A lower bound from overlapping impurity models for a 12-site piece of the triangular lattice in the Hubbard model

The sites, with one orbital each, lie on a triangular grid:

     1
   2   3       4
 5   6   7   8   9
          10  11
            12

The 20 nearest-neighbour bonds are 1–2–3, 5–6–7–8–9, 10–11–12, 1–3, 2–5, 2–6, 3–6, 3–7, 4–8, 4–9, 7–10, 8–10, 8–11, 9–11 and 10–12. The Hamiltonian is H = −Σ tᵢⱼhᵢⱼ + U Σ nᵢ↑nᵢ↓, where hᵢⱼ = Σσ (c†ᵢσ cⱼσ + h.c.) hops along a bond. The hopping tᵢⱼ is 0.5 on 7–8, and 1 on the other bonds, with U = 6.

We bound E₀, the lowest energy of this finite lattice model with six electrons, by writing H as small impurity models plus free electrons.

Bounds are rounded outwards (lower ones down, upper ones up, after a tiny safety margin that can shift even round values). Gaps and their percentages come from the printed numbers.

The one-electron levels are −3.490, −3.072, −1.328, −0.722, −0.618, 0.451, 0.589, 1.308, 1.519, 1.618, 1.801 and 1.945, so six free electrons close a shell below a gap of 0.606. The best determinant found, with Sᶻ = 1, gives −11.538 and a Lanczos vector of spin 0 over 48,400 determinants gives E₀ ≤ −12.951. The difference, 1.413, serves as the correlation energy.

Let P be the spin-summed density matrix of free electrons at a temperature τ. For τ = 0.2, the best of seven tried for single sites, the chemical potential is −1.09 and the occupations, each rounded from its full value, are over 1.99 (×2), 1.54, 0.28, 0.18 and under 0.01 (×7). In P, site i is tied to just one other orbital, its bath fᵢ ∝ Σ Pᵢⱼcⱼ over j ≠ i. Since 6n↑n↓ = 3(n − 1)² + 3(n − 1), we take from H, for each site, the two-orbital piece 3(nᵢ − 1)² − vΣσ(c†ᵢσfᵢσ + h.c.) + a(nᵢ − 1) + b(Σσ f†ᵢσfᵢσ − 1), with fᵢ normalized. What remains has no interaction, and the lowest energies of all the parts add up to a lower bound, although the fᵢ overlap. A piece's lowest energy is taken over all electron numbers. Below, fᵢ is row i of 100P, rounded and without its smallest entries, for the first of the equivalent sites; v, a and b are tuned; and the slack is the piece's mean in the symmetry-averaged trial state less its bound.

sites | fᵢ ∝ | v | a | b | energy ≥ | slack
1, 5 | 35c₂ + 32c₃ + 24c₆ + 16c₅ + 9c₇ − 7c₁₀ − 6c₁₂ + 4c₄ − 4c₁₁ + 3c₉ | 0 | 3 | 0 | −0.0001 | 0.026
2 | 46c₃ + 46c₆ + 35c₁ + 35c₅ + 16c₇ − 9c₁₀ − 9c₁₂ − 7c₁₁ + 5c₄ + 3c₉ | 0.44 | 2.88 | −0.02 | −0.6071 | 0.109
3, 6 | 46c₂ + 46c₆ + 33c₇ + 32c₁ + 24c₅ + 6c₁₀ − 5c₉ − 4c₁₁ − 3c₄ | 0.69 | 3.01 | −0.38 | −1.2422 | 0.101
4 | 57c₉ + 45c₈ − 20c₁₂ + 15c₁₁ − 11c₁₀ − 9c₇ + 5c₂ + 4c₁ + 4c₅ − 3c₃ − 3c₆ | 0.41 | 3.24 | 0.19 | −0.6300 | 0.083
7 | 37c₁₀ + 33c₃ + 33c₆ + 19c₁₂ + 16c₂ + 16c₁₁ + 13c₈ + 9c₁ − 9c₄ + 9c₅ − 7c₉ | 0.01 | 2.98 | −0.01 | −0.0101 | 0.087
8 | 53c₉ + 45c₄ + 42c₁₁ + 29c₁₀ + 13c₇ + 12c₁₂ | 0.68 | 3.31 | 0.35 | −1.0119 | 0.081
9 | 57c₄ + 53c₈ + 28c₁₁ − 8c₁₂ − 7c₇ − 5c₃ − 5c₆ + 3c₁ + 3c₂ + 3c₅ | 0.62 | 3.21 | 0.32 | −0.8875 | 0.094
10 | 51c₁₂ + 49c₁₁ + 37c₇ + 29c₈ − 11c₄ − 9c₂ − 7c₁ − 7c₅ + 6c₃ + 6c₆ | 0.91 | 3.61 | 0.49 | −1.4620 | 0.085
11 | 49c₁₀ + 42c₈ + 38c₁₂ + 28c₉ + 16c₇ + 15c₄ − 7c₂ − 4c₁ − 4c₃ − 4c₅ − 4c₆ | 0.39 | 2.43 | −0.49 | −0.5388 | 0.160
12 | 51c₁₀ + 38c₁₁ − 20c₄ + 19c₇ + 12c₈ − 9c₂ − 8c₉ − 6c₁ − 6c₅ | 0 | 3 | 0 | −0.0001 | 0.070

The 12 pieces add up to at least −7.6321. H's one-body matrix less theirs has eigenvalues e = −4.988, −4.031, −3.797, −3.795, −3.794, −3.555, −3.085, −2.902, −1.856, −1.830, −1.683 and −1.434, and the remainder is Σ e(n − 1) over those orbitals, plus (U/2)(6 − 12) = −18. With 6 electrons Σ e(n − 1) is at least 11.118, so E₀ ≥ −18 + 11.118 − 7.6321 = −14.5141. The 12 pieces' slacks add up to 1.023, which is 65% of the 1.5631 between this and the upper bound. The pieces take so much hopping that the gap at the Fermi level shrinks from 0.606 to almost nothing in the remainder.

With P unrounded, τ sets how far the baths reach. A piece can also be a bond with its baths (orthogonalized to it and each other), any one-body terms and tuned shares of U. Each bound is found and verified in about 0.2 s for sites and 2.6 s for bonds, and gaps are shares of the correlation energy.

τ | neighbours' share of Σ Pᵢⱼ², i ≠ j | E₀ ≥ from 12 sites | gap | E₀ ≥ from 20 bonds | gap
0.1 | 83% | −14.551 | 113% | −13.723 | 55%
0.2 | 89% | −14.506 | 110% | −13.758 | 57%
0.3 | 91% | −14.542 | 113% | −13.765 | 58%
0.5 | 94% | −14.653 | 120% | −13.762 | 57%
0.7 | 95% | −14.730 | 126% | −13.767 | 58%
1 | 96% | −14.775 | 129% | −13.791 | 59%
2 | 98% | −14.762 | 128% | −13.882 | 66%

Without baths, the bounds and gaps are −15.782 (200%) for sites, −15.438 (176%) for bonds, −14.842 (134%) for triples and −14.172 (86%) for connected sets of four. At best, −13.723 ≤ E₀ ≤ −12.951. At other U, the best of those temperatures give:

U | best determinant | E₀ ≤ | τ | E₀ ≥ from sites | gap | τ | E₀ ≥ from bonds | gap
0.5 | −15.3661 | −15.3860 | 0.1 | −15.4357 | 250% | 0.1 | −15.4017 | 79%
1 | −14.954 | −15.031 | 0.1 | −15.194 | 212% | 0.1 | −15.082 | 66%
2 | −14.138 | −14.428 | 0.1 | −14.911 | 167% | 0.1 | −14.593 | 57%
4 | −12.672 | −13.546 | 0.2 | −14.649 | 126% | 0.1 | −14.028 | 55%
8 | −10.658 | −12.533 | 0.2 | −14.425 | 101% | 0.1 | −13.533 | 53%